A lower bound worked in full for thionyl chloride (SOCl₂) with S–Cl at 3.1 Å, (4e, 4o)

The model geometry is Cs, with these bond lengths in Å: each S–Cl 2.12; S–O 1.45. Angles: Cl1–S–Cl2 97°, Cl1–S–O 108°. From there S–Cl1 and S–Cl2 are set to 3.1 Å, the pieces moving rigidly. H is the Coulomb Hamiltonian of 4 electrons in the 4 natural orbitals of a ¹A′ CASSCF/cc-pVDZ solution, with 27 inner orbitals (17 a′, 10 a″) kept full.

Orbitals (Cs labels; main atomic weights):
1 (a″): σ(S–Cl); Cl 3p 57%, S 3p 25%
2 (a′): σ(S–Cl); Cl 3p 55%, S 3p 26%
3 (a′): mixed; Cl 3p 43%, S 3p 38%
4 (a″): mixed; Cl 3p 43%, S 3p 40%

With E_pq = Σ_σ a†_pσ a_qσ, and leaving out the constant energy of the nuclei and inner orbitals, H = Σ h_pq E_pq + ½ Σ (pq|rs)(E_pq E_rs − δ_qr E_ps). The integrals below, rounded to whole millihartrees (mEh), define this finite model, whose lower bounds say nothing about the continuum. Those not related to them by permutation symmetry are zero.
h₁₁ = −1117, h₂₂ = −1105, h₃₃ = −1055, h₄₄ = −1047, h₁₄ = −57, h₂₃ = 53
(11|11) = 270, (22|22) = 269, (33|33) = 291, (44|44) = 293, (11|22) = 262, (11|33) = 267, (11|44) = 276, (22|33) = 276, (22|44) = 268, (33|44) = 279
(12|12) = 70, (13|13) = 55, (14|14) = 104, (23|23) = 106, (24|24) = 55, (34|34) = 55
(11|14) = 15, (11|23) = −6, (12|13) = 53, (12|24) = −53, (12|34) = −61, (13|24) = −54, (13|34) = −44, (14|22) = 11, (14|23) = −96, (14|33) = 27, (14|44) = 38, (22|23) = −18, (23|33) = −36, (23|44) = −26, (24|34) = 44

Enclose its lowest singlet energy E by a trial state and a certificate short enough to check.

Energy bounds are rounded outwards (lower ones down, upper ones up), and floors on eigenvalues and the certificate's constant are rounded down. Gaps come from the printed energies.

The determinant Φ with occupations |2200⟩ has E₀ = 2h₁₁ + 2h₂₂ + (11|11) + (22|22) + 4(11|22) − 2(12|12) = −2997. These orthogonal functions have its spin:
E₃₂²Φ/2, with coupling to Φ (23|23) = 106, lies −2h₂₂ + 2h₃₃ − (22|22) + (33|33) − 4(11|22) + 4(11|33) + 2(12|12) − 2(13|13) = 172 above it
E₄₁²Φ/2, with coupling to Φ (14|14) = 104, lies −2h₁₁ + 2h₄₄ − (11|11) + (44|44) − 4(11|22) + 4(22|44) + 2(12|12) − 2(24|24) = 217 above it
E₃₁E₄₂Φ, with squared norm 4 and coupling to Φ 4(13|24) − 2(14|23) = −24
E₃₁²E₄₂²Φ/4, with coupling to Φ 0
E₃₁²Φ/2, with coupling to Φ (13|13) = 55
On Φ and these, H − E₀ has the lower triangle [0; 106, 172; 104, 0, 217; −24, 314, 314, 974; 0, 104, 106, −24, 383; 55, 70, 55, −94, 55, 129]. The coefficients 1, −0.77, −0.67, 0.32, 0.28, 0.18 give E ≤ −2997 − 381.0795/2.5622 ≤ −3145.73. Full CI, which is numerically exact, gives E ≤ −3176.571, so the correlation energy E₀ − E is 179.571 mEh.

On 4 electrons, H is a sum over pairs of K = (h + h′)/3 + v, where h and h′ act on the pair's two electrons and v is their repulsion. A singlet has on average 3 singlet and 3 triplet pairs. Each costs at least K's lowest eigenvalue for its spin (the D condition). The normalized pair 11 has 2×(−1117)/3 + 270 = −474.7, and 12 has (−1117 − 1105)/3 + 262 ± 70. Here are K's blocks, as rounded lower triangles, each with a floor on its eigenvalues that was proved by exact elimination.
Singlet 11, 14, 22, 23, 33, 44: [−474.7; −5.7, −341.3; 70.0, −75.0, −467.7; 75.0, −115.0, −0.5, −338.0; 55.0, −62.2, 106.0, −25.9, −412.3; 104.0, 26.9, 55.0, 62.2, 55.0, −405.0] ≥ −582.4
Singlet 12, 13, 24, 34: [−408.7; 64.7, −402.0; −61.0, −157.0, −394.3; −150.0, −36.0, 35.7, −366.7] ≥ −555.7
Triplet 12, 13, 24, 34: [−548.7; −41.3, −512.0; −45.0, 35.0, −504.3; 42.0, −52.0, −52.3, −476.7] ≥ −582.8
Triplet 14, 23: [−549.3; −7.0, −550.0] ≥ −556.7
So E ≥ −3×582.4 − 3×582.8 = −3495.6, a gap of 178% of the correlation energy.

Holes give the Q condition. The full shell has the Fock elements F₁₁ = −1117 + 270 + 2×262 − 70 + 2×267 − 55 + 2×276 − 104 = 534, F₂₂ = −1105 + 269 + 2×262 − 70 + 2×276 − 106 + 2×268 − 55 = 545, F₃₃ = −1055 + 291 + 2×267 − 55 + 2×276 − 106 + 2×279 − 55 = 664, F₄₄ = −1047 + 293 + 2×276 − 104 + 2×268 − 55 + 2×279 − 55 = 678, F₁₄ = 169 and F₂₃ = −162, and the energy tr(h + F) = −1903. Its 4 holes have −F for h and the same repulsion, and form 3 singlet and 3 triplet pairs.
Singlet 11, 14, 22, 23, 33, 44: [−86.0; −58.5, −24.0; 70.0, −75.0, −94.3; 75.0, −115.0, 50.9, −21.0; 55.0, −62.2, 106.0, 25.5, −151.7; 104.0, −25.9, 55.0, 62.2, 55.0, −159.0] ≥ −245.6
Singlet 12, 13, 24, 34: [−27.7; 101.0, −77.3; −98.3, −157.0, −84.7; −150.0, −73.3, 72.0, −113.3] ≥ −238.1
Triplet 12, 13, 24, 34: [−167.7; −5.0, −187.3; −7.7, 35.0, −194.7; 42.0, −14.7, −16.0, −223.3] ≥ −248.4
Triplet 14, 23: [−232.0; −7.0, −233.0] ≥ −239.6
So E ≥ −1903 − 3×245.6 − 3×248.4 = −3385.0, a gap of 116%.

Subtracting squares first does better. Let γ_pq = ⟨E_pq⟩ and Γ_pq,rs = Σ_στ ⟨a†_pσ a†_qτ a_sτ a_rσ⟩ = Γ_qp,sr = Γ_rs,pq in a real state, so that ⟨H⟩ = Σ h_pq γ_pq + ½ Σ (pr|qs) Γ_pq,rs. ‖B‖² is ⟨B†B⟩ summed over any spin components, and P†_pq = a†_p↑a†_q↓ + a†_q↑a†_p↓ (one term if p = q).
s₁ = ‖P†₁₂ − 0.91P†₂₄ + 0.85P†₁₃ − 0.71P†₃₄‖² = 6.1094 − 1.7225γ₁₁ − 1.8281γ₂₂ − 1.2266γ₃₃ − 1.3322γ₄₄ + 3.027γ₁₄ − 2.9922γ₂₃ + Γ₁₂,₁₂ + Γ₁₂,₂₁ + 0.7225Γ₁₃,₁₃ + 0.7225Γ₁₃,₃₁ + 0.8281Γ₂₄,₂₄ + 0.8281Γ₂₄,₄₂ + 0.5041Γ₃₄,₃₄ + 0.5041Γ₃₄,₄₃ + 1.7Γ₁₂,₁₃ − 1.82Γ₁₂,₂₄ + 1.7Γ₁₂,₃₁ − 1.42Γ₁₂,₃₄ − 1.82Γ₁₂,₄₂ − 1.42Γ₁₂,₄₃ − 1.547Γ₁₃,₂₄ − 1.207Γ₁₃,₃₄ − 1.547Γ₁₃,₄₂ − 1.207Γ₁₃,₄₃ + 1.2922Γ₂₄,₃₄ + 1.2922Γ₂₄,₄₃
s₂ = ‖E₂₃ − 0.95E₁₄ − 0.62E₄₁ + 0.58E₃₂‖² = 0.3844γ₁₁ + 0.3364γ₂₂ + γ₃₃ + 0.9025γ₄₄ + 1.2869Γ₁₄,₄₁ + 1.3364Γ₂₃,₃₂ + 1.178Γ₁₁,₄₄ − 2.342Γ₁₂,₄₃ − 2.6192Γ₁₃,₄₂ + 1.16Γ₂₂,₃₃
s₃ = ‖P†₂₂ + 0.67P†₁₁ − 0.49P†₁₄ + 0.45P†₃₃‖² = 2.1316 − 0.689γ₁₁ − γ₂₂ − 0.2025γ₃₃ − 0.2401γ₄₄ + 0.6566γ₁₄ + 0.22445Γ₁₁,₁₁ + 0.2401Γ₁₄,₁₄ + 0.2401Γ₁₄,₄₁ + 0.5Γ₂₂,₂₂ + 0.10125Γ₃₃,₃₃ − 0.6566Γ₁₁,₁₄ + 0.67Γ₁₁,₂₂ + 0.3015Γ₁₁,₃₃ − 0.98Γ₁₄,₂₂ − 0.441Γ₁₄,₃₃ + 0.45Γ₂₂,₃₃
s₄ = ‖P†₂₃ − 0.93P†₁₄ + 0.85P†₁₁ + 0.26P†₄₄‖² = 4.5199 − 1.5874γ₁₁ − γ₂₂ − γ₃₃ − 0.9325γ₄₄ + 2.0646γ₁₄ + 0.36125Γ₁₁,₁₁ + 0.8649Γ₁₄,₁₄ + 0.8649Γ₁₄,₄₁ + Γ₂₃,₂₃ + Γ₂₃,₃₂ + 0.0338Γ₄₄,₄₄ − 1.581Γ₁₁,₁₄ + 1.7Γ₁₁,₂₃ + 0.221Γ₁₁,₄₄ − 1.86Γ₁₄,₂₃ − 1.86Γ₁₄,₃₂ − 0.4836Γ₁₄,₄₄ + 0.52Γ₂₃,₄₄
s₅ = ‖P†₁₄ − 0.98P†₂₂ − 0.9P†₂₃ − 0.45P†₃₃‖² = 4.7829 − γ₁₁ − 1.7704γ₂₂ − 1.0125γ₃₃ − γ₄₄ − 2.574γ₂₃ + Γ₁₄,₁₄ + Γ₁₄,₄₁ + 0.4802Γ₂₂,₂₂ + 0.81Γ₂₃,₂₃ + 0.81Γ₂₃,₃₂ + 0.10125Γ₃₃,₃₃ − 1.96Γ₁₄,₂₂ − 1.8Γ₁₄,₂₃ − 1.8Γ₁₄,₃₂ − 0.9Γ₁₄,₃₃ + 1.764Γ₂₂,₂₃ + 0.441Γ₂₂,₃₃ + 0.81Γ₂₃,₃₃
s₆ = ‖E₁₂ + 0.83E₂₁ − 0.65E₃₄ − 0.57E₄₃‖² = 0.6889γ₁₁ + γ₂₂ + 0.3249γ₃₃ + 0.4225γ₄₄ + 1.6889Γ₁₂,₂₁ + 0.7474Γ₃₄,₄₃ + 1.66Γ₁₁,₂₂ − 2.219Γ₁₃,₂₄ − 2.2462Γ₁₄,₂₃ + 0.741Γ₃₃,₄₄
s₇ = ‖E₁₃ − 0.57E₄₃ + 0.3E₂₁ + 0.24E₃₁‖² = 0.1476γ₁₁ + 1.3249γ₃₃ + 0.09Γ₁₂,₂₁ + 1.0576Γ₁₃,₃₁ + 0.3249Γ₃₄,₄₃ + 0.6Γ₁₁,₂₃ + 0.48Γ₁₁,₃₃ + 0.144Γ₁₂,₃₁ − 1.14Γ₁₃,₃₄ − 0.342Γ₁₄,₂₃ − 0.2736Γ₁₄,₃₃
s₈ = ‖E₂₄ + 0.71E₃₄ − 0.34E₁₃‖² = 0.1156γ₃₃ + 1.5041γ₄₄ + 0.1156Γ₁₃,₃₁ + Γ₂₄,₄₂ + 0.5041Γ₃₄,₄₃ − 0.68Γ₁₄,₃₂ − 0.4828Γ₁₄,₃₃ + 1.42Γ₂₄,₄₃

In ⟨H⟩ − 62.1s₁ − 36.1s₂ − 35s₃ − 30.1s₄ − 21s₅ − 6s₆ − 17s₇ − 7.2s₈, these coefficients change:
constant: −6.1094×62.1 − 2.1316×35 − 4.5199×30.1 − 4.7829×21 ≥ −690.49
γ₁₁: −1117 + 1.7225×62.1 − 0.3844×36.1 + 0.689×35 + 1.5874×30.1 + 21 − 0.6889×6 − 0.1476×17 ≈ −937.66
γ₂₂: −1105 + 1.8281×62.1 − 0.3364×36.1 + 35 + 30.1 + 1.7704×21 − 6 ≈ −907.34
γ₃₃: −1055 + 1.2266×62.1 − 36.1 + 0.2025×35 + 30.1 + 1.0125×21 − 0.3249×6 − 1.3249×17 − 0.1156×7.2 ≈ −981.78
γ₄₄: −1047 + 1.3322×62.1 − 0.9025×36.1 + 0.2401×35 + 0.9325×30.1 + 21 − 0.4225×6 − 1.5041×7.2 ≈ −952.74
γ₁₄: −114 − 3.027×62.1 − 0.6566×35 − 2.0646×30.1 ≈ −387.1
γ₂₃: 106 + 2.9922×62.1 + 2.574×21 ≈ 345.87
Γ₁₁,₁₁: 135 − 0.22445×35 − 0.36125×30.1 ≈ 116.27
Γ₁₂,₁₂: 262 − 62.1 = 199.9
Γ₁₂,₂₁: 70 − 62.1 − 1.6889×6 − 0.09×17 ≈ −3.76
Γ₁₃,₁₃: 267 − 0.7225×62.1 ≈ 222.13
Γ₁₃,₃₁: 55 − 0.7225×62.1 − 1.0576×17 − 0.1156×7.2 ≈ −8.68
Γ₁₄,₁₄: 276 − 0.2401×35 − 0.8649×30.1 − 21 ≈ 220.56
Γ₁₄,₄₁: 104 − 1.2869×36.1 − 0.2401×35 − 0.8649×30.1 − 21 ≈ 2.11
Γ₂₂,₂₂: 134.5 − 0.5×35 − 0.4802×21 ≈ 106.92
Γ₂₃,₂₃: 276 − 30.1 − 0.81×21 = 228.89
Γ₂₃,₃₂: 106 − 1.3364×36.1 − 30.1 − 0.81×21 ≈ 10.65
Γ₂₄,₂₄: 268 − 0.8281×62.1 ≈ 216.57
Γ₂₄,₄₂: 55 − 0.8281×62.1 − 7.2 ≈ −3.63
Γ₃₃,₃₃: 145.5 − 0.10125×35 − 0.10125×21 = 139.83
Γ₃₄,₃₄: 279 − 0.5041×62.1 ≈ 247.7
Γ₃₄,₄₃: 55 − 0.5041×62.1 − 0.7474×6 − 0.3249×17 − 0.5041×7.2 ≈ 10.06
Γ₄₄,₄₄: 146.5 − 0.0338×30.1 ≈ 145.48
Γ₁₁,₁₄: 30 + 0.6566×35 + 1.581×30.1 ≈ 100.57
Γ₁₁,₂₂: 70 − 0.67×35 − 1.66×6 = 36.59
Γ₁₁,₂₃: 106 − 1.7×30.1 − 0.6×17 = 44.63
Γ₁₁,₃₃: 55 − 0.3015×35 − 0.48×17 ≈ 36.29
Γ₁₁,₄₄: 104 − 1.178×36.1 − 0.221×30.1 ≈ 54.82
Γ₁₂,₁₃: −12 − 1.7×62.1 = −117.57
Γ₁₂,₂₄: −106 + 1.82×62.1 ≈ 7.02
Γ₁₂,₃₁: 106 − 1.7×62.1 − 0.144×17 ≈ −2.02
Γ₁₂,₃₄: −108 + 1.42×62.1 ≈ −19.82
Γ₁₂,₄₂: 22 + 1.82×62.1 ≈ 135.02
Γ₁₂,₄₃: −192 + 1.42×62.1 + 2.342×36.1 ≈ −19.27
Γ₁₃,₂₄: −122 + 1.547×62.1 + 2.219×6 ≈ −12.62
Γ₁₃,₃₄: −88 + 1.207×62.1 + 1.14×17 ≈ 6.33
Γ₁₃,₄₂: −192 + 1.547×62.1 + 2.6192×36.1 ≈ −1.38
Γ₁₃,₄₃: 54 + 1.207×62.1 ≈ 128.95
Γ₁₄,₂₂: −106 + 0.98×35 + 1.96×21 = −30.54
Γ₁₄,₂₃: −122 + 1.86×30.1 + 1.8×21 + 2.2462×6 + 0.342×17 ≈ −8.92
Γ₁₄,₃₂: −108 + 1.86×30.1 + 1.8×21 + 0.68×7.2 ≈ −9.32
Γ₁₄,₃₃: −88 + 0.441×35 + 0.9×21 + 0.2736×17 + 0.4828×7.2 ≈ −45.54
Γ₁₄,₄₄: 76 + 0.4836×30.1 ≈ 90.56
Γ₂₂,₂₃: −36 − 1.764×21 ≈ −73.04
Γ₂₂,₃₃: 106 − 1.16×36.1 − 0.45×35 − 0.441×21 ≈ 39.11
Γ₂₃,₃₃: −72 − 0.81×21 = −89.01
Γ₂₃,₄₄: 88 − 0.52×30.1 ≈ 72.35
Γ₂₄,₃₄: −52 − 1.2922×62.1 ≈ −132.25
Γ₂₄,₄₃: 88 − 1.2922×62.1 − 1.42×7.2 ≈ −2.47
Γ₃₃,₄₄: 55 − 0.741×6 ≈ 50.55
Sharing each, unrounded, among its equal moments gives new integrals, and a new K.
Singlet 11, 14, 22, 23, 33, 44: [−392.56; −20.13, −407.46; 36.59, −21.60, −391.06; 31.56, −9.12, 29.87, −390.17; 36.29, −32.20, 39.11, 18.58, −374.86; 54.82, −27.21, 55.00, 51.16, 50.55, −344.20] ≥ −428.68
Singlet 12, 13, 24, 34: [−418.86; −2.15, −426.36; 6.50, −7.00, −407.08; −19.54, 3.13, −9.71, −387.09] ≥ −428.64
Triplet 12, 13, 24, 34: [−411.34; −0.13, −409.00; 0.52, −5.62, −399.83; −0.27, 3.21, −7.24, −407.20] ≥ −411.83
Triplet 14, 23: [−411.68; 0.20, −411.46] ≥ −411.80
So E ≥ −690.49 − 3×428.68 − 3×411.83 = −3212.02, a gap of 20%, and with the short trial state −3212.02 ≤ E ≤ −3145.73.

What each square buys, with the weights optimized afresh each time:
square | E ≥ with those up to it | E ≥ with all but it
s₁ | −3368.0 | −3363.4
s₂ | −3302.6 | −3342.0
s₃ | −3268.0 | −3244.9
s₄ | −3257.3 | −3245.1
s₅ | −3250.9 | −3252.4
s₆ | −3239.2 | −3231.4
s₇ | −3226.1 | −3233.7
s₈ | −3211.7 | −3226.1

A semidefinite program over all squares of aa, a†a† and a†a (DQG) certifies −3180.06 (a gap of 1.9%, in 0.02 s). Adding T1 and T2′, the sums of two squares of cubic operators whose three-electron terms cancel, gives −3176.800 (a gap of 0.13%, in 0.04 s).